Temple and Lehmann bounds for a sum of inverse powers in the p wave

In the continuum in three dimensions, H = −∇² + V(r) (ħ = 1, mass ½), with V(r) = −4/r + 2/r^(3/2). Bound the lowest level E with ℓ = 1, using N-term polynomials in r times r² e^(−0.6r) or in r² times r² e^(−0.06r²) as reduced radial functions. Errors are relative to the binding energy.

Bounds are rounded outwards (lower ones down, upper ones up), and Temple's parameter ρ is rounded down. Errors and the gap come from the printed numbers.

Temple's bound, E ≥ ⟨H⟩ − σ²/(ρ − ⟨H⟩) with σ² = ⟨H²⟩ − ⟨H⟩², follows from (H − E)(H − ρ) ≥ 0. It needs a ρ above ⟨H⟩ and no higher than the rest of this sector's spectrum. Interval arithmetic shows V ≥ −0.0625 − 2.81/r. That Coulomb potential, a constant plus −b/r with b = 2.81, adds −b²/(2n + 4)² to that constant for n nodes. It therefore has its second level at −0.0625 − (2.81/6)² ≈ −0.2818, so take ρ = −0.29. For reference, node counting gives −0.48094709 < E < −0.48094708. The tables give the N-term Ritz upper bound, that state's variance and Temple bound, and Lehmann's lower bound. Brackets give errors from the middle of the node count's interval.

For u = r² e^(−0.6r), Hu/u = 2/r^(3/2) − 1.6/r − 0.36. ⟨1/r^(3/2)⟩ = 3√30 √π/160 ≈ 0.1820274 and ⟨1/r⟩ = 0.3, so ⟨H⟩ ≈ −0.475945. The square is 4/r³ − 6.4/r^(5/2) + 2.56/r² − 1.44/r^(3/2) + 1.152/r + 0.1296, so ⟨H²⟩ ≈ 0.28800 − 0.55919 + 0.30720 − 0.26212 + 0.34560 + 0.12960 ≈ 0.24909 and σ² ≈ 0.02257. Temple subtracts 0.02257/0.1859 ≈ 0.1214.
With u normalized and ru added, the matrices of 1, H and H² are S ≈ [[1, 4.16667], [4.16667, 20.8333]], H ≈ [[−0.475945, −2.03817], [−2.03817, −9.18482]] and G ≈ [[0.249092, 0.94039], [0.94039, 4.39117]]. From the unrounded entries, Ritz's equation is λ² + 0.609282λ + 0.0625877 ≈ 0. Lehmann's bound, the best Temple bound in the span, is the root below ρ of det(G − ρH − λ(H − ρS)), here λ² − 0.869436λ − 0.670506 ≈ 0.
N | Ritz | its σ² | its Temple bound | Lehmann
1 | −0.4759 (1.0%) | 0.0226 | −0.598 (24%) | −0.598 (24%)
2 | −0.4784 (0.53%) | 0.0113 | −0.539 (12%) | −0.493 (2.5%)
3 | −0.48048 (0.097%) | 0.00392 | −0.502 (4.4%) | −0.4889 (1.7%)
4 | −0.48083 (0.024%) | 0.00176 | −0.4901 (1.9%) | −0.4850 (0.84%)
6 | −0.480929 (0.0038%) | 0.000667 | −0.4845 (0.74%) | −0.4827 (0.36%)
8 | −0.4809416 (0.0011%) | 0.000358 | −0.4829 (0.41%) | −0.48193 (0.20%)
At N = 8 (60 ms), the Ritz state's innermost 1% of probability carries 99% of σ², and its outermost 1% carries under 1%. The node count's ρ = −0.253 would take Lehmann's bound to −0.48134 (0.082%).

For u = r² e^(−0.06r²), Hu/u = 2/r^(3/2) − 4/r + 0.6 − 0.0144r². ⟨1/r^(3/2)⟩ ≈ 0.140959644, ⟨1/r⟩ = 4√3/(15√π) ≈ 0.260588006 and ⟨r²⟩ = 125/6 ≈ 20.8333333, so ⟨H⟩ ≈ −0.4604327. The square is 4/r³ − 16/r^(5/2) + 16/r² + 2.4/r^(3/2) − 4.8/r + 0.36 − 0.0576√r + 0.1152r − 0.01728r² + 0.00020736r⁴, so ⟨H²⟩ ≈ 0.1250822 − 0.7705156 + 1.2800000 + 0.3383031 − 1.2508224 + 0.3600000 − 0.1184061 + 0.5003290 − 0.3600000 + 0.1260000 ≈ 0.2299702 and σ² ≈ 0.0179719. Temple subtracts 0.0179719/0.170433 ≈ 0.1054.
Adding r²u gives S ≈ [[1, 20.8333], [20.8333, 607.639]], H ≈ [[−0.460433, −9.51121], [−9.51121, −220.304]] and G ≈ [[0.22997, 4.66139], [4.66139, 104.54]]. From the unrounded entries, Ritz's equation is λ² + 0.597774λ + 0.0631986 ≈ 0. Lehmann's is λ² + 0.447784λ − 0.0660281 ≈ 0.
N | Ritz | its σ² | its Temple bound | Lehmann
1 | −0.460 (4.4%) | 0.0180 | −0.566 (18%) | −0.566 (18%)
2 | −0.460 (4.4%) | 0.0182 | −0.568 (18%) | −0.565 (17%)
3 | −0.4759 (1.0%) | 0.00932 | −0.527 (9.6%) | −0.515 (7.1%)
4 | −0.4766 (0.90%) | 0.00852 | −0.523 (8.7%) | −0.514 (6.9%)
6 | −0.4795 (0.30%) | 0.00466 | −0.505 (5.0%) | −0.500 (4.0%)
8 | −0.48035 (0.12%) | 0.00279 | −0.496 (3.1%) | −0.493 (2.5%)
At N = 8 (70 ms), the Ritz state's innermost 1% of probability carries 55% of σ², and its outermost 1% carries 4%.

With ρ = −0.29, the tables give at best −0.48193 ≤ E ≤ −0.4809416, a gap of 0.21%.